Anticommutation bounds for Ising bonds with mixed axes on a sawtooth ring of 4 triangles

With Pauli matrices X, Y, Z on 8 sites, H is the sum of
3XᵢXⱼ on i–j = 1–2, 1–7, 1–8, 6–7, 7–8
2ZᵢZⱼ on i–j = 3–4, 3–5, 4–5
YᵢYⱼ on i–j = 1–3, 2–3, 5–6, 5–7
Bound its lowest eigenvalue E₀.

Bounds, including those on the stars' eigenvalues, are rounded outwards (lower ones down, upper ones up). Percentages come from the printed bounds.

The 12 terms alone give E₀ ≥ −5×3 − 3×2 − 4×1 = −25. If strings P anticommute in pairs, (Σ cP)² = Σ c². Split H into such groups, and add up their minima:
  3X₁X₂ + Y₂Y₃ ≥ −√10
  3X₁X₈ + Y₁Y₃ ≥ −√10
  3X₆X₇ + Y₅Y₆ ≥ −√10
  3X₇X₈ + Y₅Y₇ ≥ −√10
  the 4 terms left, one by one, ≥ −9
So E₀ ≥ −4×√10 − 3 − 3×2 ≥ −21.650.

Halving some terms between two groups does better:
  3X₁X₂ + 0.5Y₂Y₃ ≥ −√9.25
  3X₁X₇ + 0.5Y₁Y₃ ≥ −√9.25
  3X₁X₈ + 0.5Y₁Y₃ ≥ −√9.25
  3X₆X₇ + 0.5Y₅Y₇ ≥ −√9.25
  3X₇X₈ + 0.5Y₅Y₇ ≥ −√9.25
  2Z₃Z₄ + 0.5Y₂Y₃ ≥ −√4.25
  2Z₃Z₅ + 0.5Y₅Y₆ ≥ −√4.25
  2Z₄Z₅ + 0.5Y₅Y₆ ≥ −√4.25
So E₀ ≥ −5×√9.25 − 3×√4.25 ≥ −21.392.

Or split H into stars, each with half of each of one site's bonds. Their lowest eigenvalues are at least −4.528 for {1,7}, −1.582 for {2,6}, −2.237 for {3,5}, −2 for {4} and −3 for {8}, so E₀ ≥ −21.694.

From above, take a stabilizer state with X₁X₂ = X₁X₇ = X₁X₈ = X₆X₇ = Z₃Z₄ = Z₄Z₅ = −1. Then X₇X₈ = X₁X₇·X₁X₈ = +1 (frustrated) and Z₃Z₅ = Z₃Z₄·Z₄Z₅ = +1 (frustrated). The other 4 terms average 0, as each anticommutes with one of these (Y₁Y₃ with X₁X₂, Y₂Y₃ with X₁X₂, Y₅Y₆ with X₆X₇, Y₅Y₇ with X₁X₇). So E₀ ≤ −4×3 − 2×2 + 2 + 3 = −11.

Diagonalization certifies −11.97561 ≤ E₀ ≤ −11.97560. Relative to that upper bound, the groups are 79% off, the stars 81% and the stabilizer state 8.1%. A moment bound minimizes ⟨H⟩ requiring only ⟨O†O⟩ ≥ 0, for O in the span of 1 and:
  the 24 single Paulis (12 moments after symmetry): E₀ ≥ −17.501, 46% off
  the 12 terms, knowing only which anticommute (Lovász): E₀ ≥ −21.378, 79% off
  the terms, with their true products (31 moments): E₀ ≥ −12.212, 2.0% off
  + all strings on a site or bond (81 moments): E₀ ≥ −12.095, 1.0% off
  + products of touching terms (109 moments, 0.1 s): E₀ ≥ −11.9774, 0.015% off
  + products of any two terms (176 moments, 0.2 s): E₀ ≥ −11.97561, <0.001% off

Uncertified means of each type of term:
term | Lovász | last relaxation | a ground state
XX | −0.982 | −0.547 | −0.547
ZZ | −0.982 | −0.331 | −0.331
YY | −0.187 | −0.444 | −0.444